Weighted cluster bounds for the Kondo lattice model on the ladder with unequal legs at n = 1

Spin-½ electrons move on an infinite one-dimensional lattice with sites A and B in each cell. Each site i also has a localized spin ½, labelled i′. Each cell's bonds, with the far end's cell offset in brackets, are of three types:
  α (one leg): A–A(1), with t = 1
  β (the other leg): B–B(1), with t = 0.7
  γ (rungs): A–B, with t = 1
Each site has three bonds.

  H = −Σ_bonds t T_ij + Σ_sites J_K S_i·S_i′,

with T_ij = Σ_σ (c†_iσ c_jσ + h.c.) and S_i the spin at i. Here J_K = 0.5. There is n = 1 electron per site, and e is the ground-state energy per site. How well do clusters of 2 to 5 sites, and stars, bound e from below?

Bounds are rounded outwards (lower ones down, upper ones up), and levels are rounded down unless marked “about”. Unless stated otherwise, gaps and percentages come from the printed numbers.

Single bonds. Sharing each site's terms equally among its bonds writes H as a sum of two-site operators h.
  α, 1 per cell (1 = A, 2 = A): h = −T_12 + (1/6)(S_1·S_1′ + S_2·S_2′). With N = 0 to 4 electrons the lowest levels are 0, −1/24 − (1/12)√157 ≥ −1.0859, −2.0057, −1/24 − (1/12)√157 ≥ −1.0859 and 0.
  β, 1 per cell (1 = B, 2 = B): h = −0.7 T_12 + (1/6)(S_1·S_1′ + S_2·S_2′). The levels are 0, −1/24 − (1/60)√1999 ≥ −0.7869, −1.4085, −1/24 − (1/60)√1999 ≥ −0.7869 and 0.
  γ, 1 per cell (1 = A, 2 = B): the same h as α.
The minima add, so e ≥ [−2.0057 − 1.4085 − 2.0057]/2 ≥ −2.7100.

Stars. Give each site its own terms and half of each of its bonds. Its neighbours then enter through a single orbital 2, with hopping ½√(Σt²).
  A: Σt² = 3 × 1², so h = −√0.75 T_12 + 0.5 S_1·S_1′, with lowest levels 0, −0.1875 − 0.0625√201 ≥ −1.0736, −1.7478, −0.1875 − 0.0625√201 ≥ −1.0736 and 0 for N = 0 to 4.
  B: Σt² = 2 × 0.7² + 1², so h = −√0.495 T_12 + 0.5 S_1·S_1′, with lowest levels 0, −0.1875 − 0.0375√377 ≥ −0.9157, −1.4272, −0.1875 − 0.0375√377 ≥ −0.9157 and 0 for N = 0 to 4.
So e ≥ [−1.7478 − 1.4272]/2 = −1.5875.

Upper bounds come from trial states. Uncorrelated sites, filled at random so as to minimize just the on-site terms, have energy −0.375. A Fermi sea among frozen local spins (hardly any net spin) gives e ≤ −1.2928. Matrix-product states of bond dimension 16, 40 and 100 give e ≤ −1.2154, −1.2993 and −1.3104. A gap is the distance from a lower bound to −1.3104, relative to the energy −0.375 + 1.3104 = 0.9354 gained over the uncorrelated sites.

Anderson's clusters. Averaging a ground state over the lattice's symmetries keeps its energy and gives equivalent terms equal means. So if a cluster operator h has the same total coefficient, for each type of term, as one cell of H, then 2e = ⟨h⟩, which is at least the lowest level λ of h over all sectors of particle number and Sᶻ. Particle–hole symmetry makes a chemical potential unnecessary. A cluster's means refer to the lowest state of h, or to a mixture if there are several. Several clusters (I, II, …) may share h, and then their λ add. In equal sharing, each of them counts once for every symmetric copy that it has per cell. The table gives the lower bound on e when each total is shared equally, and when the shares are optimized. Sites are named by position, so B1 is site B of cell 1.
row | sites | shape | bonds | largest sector | equal weights | optimized | gap | seconds
(a) | A0 B0 A1; A0 B0 B1 | path; path | 1α 1γ; 1β 1γ | 56 | −2.0830 | −1.9865 | 72% | 0.2
(b) | A0 B0 A1 B1 | 4-ring | 1α 1β 2γ | 346 | −1.7237 | −1.7237 | 44% | <0.1
(c) | A0 B0 A1 B1 A2 | 4-ring, one dangling site | 2α 1β 2γ | 2252 | −1.6045 | −1.5298 | 23% | 9

Number the sites as listed, from 1. Row (a) has bonds α 13, γ 12 in I and β 23, γ 12 in II. In its certificate, h is the sum over rows of the coefficient times the average of the operators.
operators | equal share | mean at equal shares (uncertified) | optimized coefficient, rounded
T_ij on γ bonds, total −1:
  I: T_12 | 1/2 | 0.83 | −0.59
  II: T_12 | 1/2 | 1.10 | −0.41
S_i·S_i′ on A, total 0.5:
  I: S_1·S_1′ | 1/3 | −0.03 | 0.5
  I: S_3·S_3′ | 1/3 | −0.06 | 0
  II: S_1·S_1′ | 1/3 | −0.49 | 0
S_i·S_i′ on B, total 0.5:
  I: S_2·S_2′ | 1/3 | −0.61 | 0
  II: S_2·S_2′ | 1/3 | −0.04 | 0.5
  II: S_3·S_3′ | 1/3 | −0.14 | 0
The terms that leave no choice add −T_13 on I; −0.7 T_23 on II.
With 0, 1, 2, … electrons the lowest levels are about 0.00, −1.36, −2.333, −2.333, −2.333, −1.36, 0.00 on I; 0.00, −1.02, −1.639, −1.639, −1.639, −1.02, 0.00 on II. The proved minima give e ≥ [−2.3335 − 1.6395]/2 = −1.9865. Equal weights let ⟨S_2·S_2′⟩ in II exceed ⟨S_2·S_2′⟩ in I by 0.57, and the optimum brings both to about −0.07.

Reweighting (a) gains 0.0965, or 12% of its gap at equal weights. By the unrounded bounds of separate runs, reweighting only S_i·S_i′ gives 94% of that gain and only T_ij gives 6%.

The gap 0.6761 of (a) splits among the terms of H by the difference of their uncertified means:
term | coefficient per site | mean in the bound | in the best trial state | part of the gap
T_ij on α bonds | −0.5 | 1.7162 | 1.0011 | 0.3576
T_ij on β bonds | −0.35 | 1.7007 | 0.8912 | 0.2833
T_ij on γ bonds | −0.5 | 1.0057 | 0.8389 | 0.0834
S_i·S_i′ on A | 0.25 | −0.0478 | −0.1230 | −0.0188
S_i·S_i′ on B | 0.25 | −0.0732 | −0.1914 | −0.0296
These approximate parts add up to 0.6759.

Result: −1.5298 ≤ e ≤ −1.3104, a gap of 23%. The lower bound comes from row (c), by a separate certificate that is not shown. The best mean-field energy found, −1.2928, is too high by 0.0176 to 0.2370.